Ground-state bootstrap of a pair of quartic oscillators

On the whole of ℝ², with ħ = 1, H = 0.5p_x² + 0.125p_y² + V and
  V = 0.5(x² + y²) + 0.1(x⁴ + y⁴) + (x − y)² − 0.1(x + y).
Bound the ground energy E₀ on both sides.

Bounds, including derived ones, are rounded outwards (lower ones down, upper ones up). Widths, growth factors and percentages come from the printed numbers, and keep two significant digits.

Expanded, V = 0.1x⁴ + 0.1y⁴ + 1.5x² − 2xy + 1.5y² − 0.1x − 0.1y. The partial derivatives of V are
  V_x = 0.4x³ + 3x − 2y − 0.1
  V_y = 0.4y³ − 2x + 3y − 0.1
Stationarity, ⟨[H, O]⟩ = 0, gives
  O = xp_x: ⟨p_x²⟩ = 0.4⟨x⁴⟩ + 3⟨x²⟩ − 2⟨xy⟩ − 0.1⟨x⟩
  O = yp_y: ⟨p_y²⟩ = 1.6⟨y⁴⟩ − 8⟨xy⟩ + 12⟨y²⟩ − 0.4⟨y⟩
  O = p_x: 0.4⟨x³⟩ + 3⟨x⟩ − 2⟨y⟩ − 0.1 = 0
  O = p_y: 0.4⟨y³⟩ − 2⟨x⟩ + 3⟨y⟩ − 0.1 = 0
So E₀ = ⟨ε⟩, with ε = 0.3x⁴ + 0.3y⁴ + 3x² − 4xy + 3y² − 0.15x − 0.15y.

Every state has ⟨O†O⟩ ≥ 0, and the ground state also has ⟨O†[H, O]⟩ ≥ 0, as O cannot lower its energy. For O = ∂_x + W, with a polynomial W, these are ⟨P⟩ ≥ 0 and ⟨N⟩ ≥ 0, where
  P = xV_x + W² − W_x, N = ½V_xx − 2WV_x + 0.5W_x² + 0.125W_y², and likewise in the other variables, with their own ⟨p²⟩ from above as the first term of P.

From below:
  O = ∂_x − 0.1 + 1.7x − 0.8y: P₁ = 0.4x⁴ + 5.89x² − 4.72xy + 0.64y² − 0.44x + 0.16y − 1.69
  O = ∂_y − 0.2 − 0.8x + 3.1y: P₂ = 1.6y⁴ + 0.64x² − 12.96xy + 21.61y² + 0.32x − 1.64y − 3.06
  ε − 0.504P₁ − 0.125P₂ − 0.009V_x + 0.003V_y = 0.0984x⁴ + 0.1y⁴ − 0.0036x³ + 0.0012y³ − 0.04856x² − 0.00112xy − 0.02381y² − 0.00124x + 0.00136y + 1.23486
This equals 1.225 + vᵀGv, where the positive pivots of G's Gaussian elimination show that it is a sum of squares:
  v = (y², x², y, x, 1), G = [0.1, 0, 0.0006, 0, −0.013; 0, 0.0984, 0, −0.0018, −0.025; 0.0006, 0, 0.00219, −0.00056, 0.00068; 0, −0.0018, −0.00056, 0.00144, −0.00062; −0.013, −0.025, 0.00068, −0.00062, 0.00986], pivots ≈ 0.10, 0.098, 0.0022, 0.0013, 9.4×10⁻⁴
Hence E₀ ≥ 1.225.

Give weight 1 to x and y and weight 2 to each momentum. Both conditions, for all O up to a total weight, and stationarity, for products of two such O, form a semidefinite program in the moments. Its least and greatest ⟨H⟩ bound E₀, and its duals are checked exactly. The width between the bounds is relative to the zero-point energy, E₀ − min V ≈ 1.27.

constraints | free moments | lower | upper | width | seconds
⟨V⟩ with position moments only | 14 | −0.0100 | none | — | 0.01
weight 2, without ⟨O†[H, O]⟩ ≥ 0 | 11 | 1.230 | none | — | 0.01
weight 2 (8 operators) | 17 | 1.230 | 1.285 | 0.043 | 0.03
weight 3 (16 operators) | 35 | 1.256338 | 1.25689 | 4.3×10⁻⁴ | 0.1
weight 4 (30 operators) | 52 | 1.25635690 | 1.25635715 | 2.0×10⁻⁷ | 0.4

Trial states give E₀ ≤ 1.321 (Hartree product) and E₀ ≤ 1.25635693 (44 oscillator states a variable). The bootstrap's upper bound passes the first at weight 2.

With constraints left out at weight 3, each bound's distance from the opposite end of the best interval, [1.25635690, 1.25635693], grows by the factor in brackets:

restriction | lower | upper
no O above weight 2 mixes variables | 1.256283 (×3.9) | 1.25716 (×1.5)
⟨O†O⟩ only without momenta | 0.80 (×24000) | 1.270 (×26)
⟨O†[H, O]⟩ ≥ 0 only to weight 2, stationarity kept | 1.230 (×1400) | 1.285 (×54)
⟨O†O⟩ only to weight 2 | 1.237 (×1000) | 1.285 (×54)
no O of weight 3 acts on x | 1.236 (×1100) | 1.272 (×29)

The same constraints bound other means. The further columns are uncertified.

mean of | certified at weight 3 | a loose optimum at weight 2, without ⟨O†[H, O]⟩ ≥ 0 | Hartree product state
x | [0.07662, 0.07706] | 0.075 | 0.079
y | [0.07900, 0.07935] | 0.078 | 0.081
x² | [0.31536, 0.31608] | 0.33 | 0.28
y² | [0.17793, 0.17828] | 0.19 | 0.15
xy | [0.07934, 0.07977] | 0.090 | 0.0064
x⁴ | [0.2922, 0.2977] | 0.12 | 0.23
p_x² | [0.89797, 0.89877] | 0.86 | 0.91

The variance of x is at least 0.309, so the dipole sum rule makes its polarizability at least 4 × 0.309² ≥ 0.381. A Gaussian with variances 0.27 and 0.14, centred at (0.08, 0.08), gives E₀ ≤ 1.3210, above the best upper bound by 5.1% of the zero-point energy. The harmonic approximation min V + ½Σω, with min V ≈ −0.0100 and ω ≈ 0.611, 1.841, gives 1.216, which is provably too low.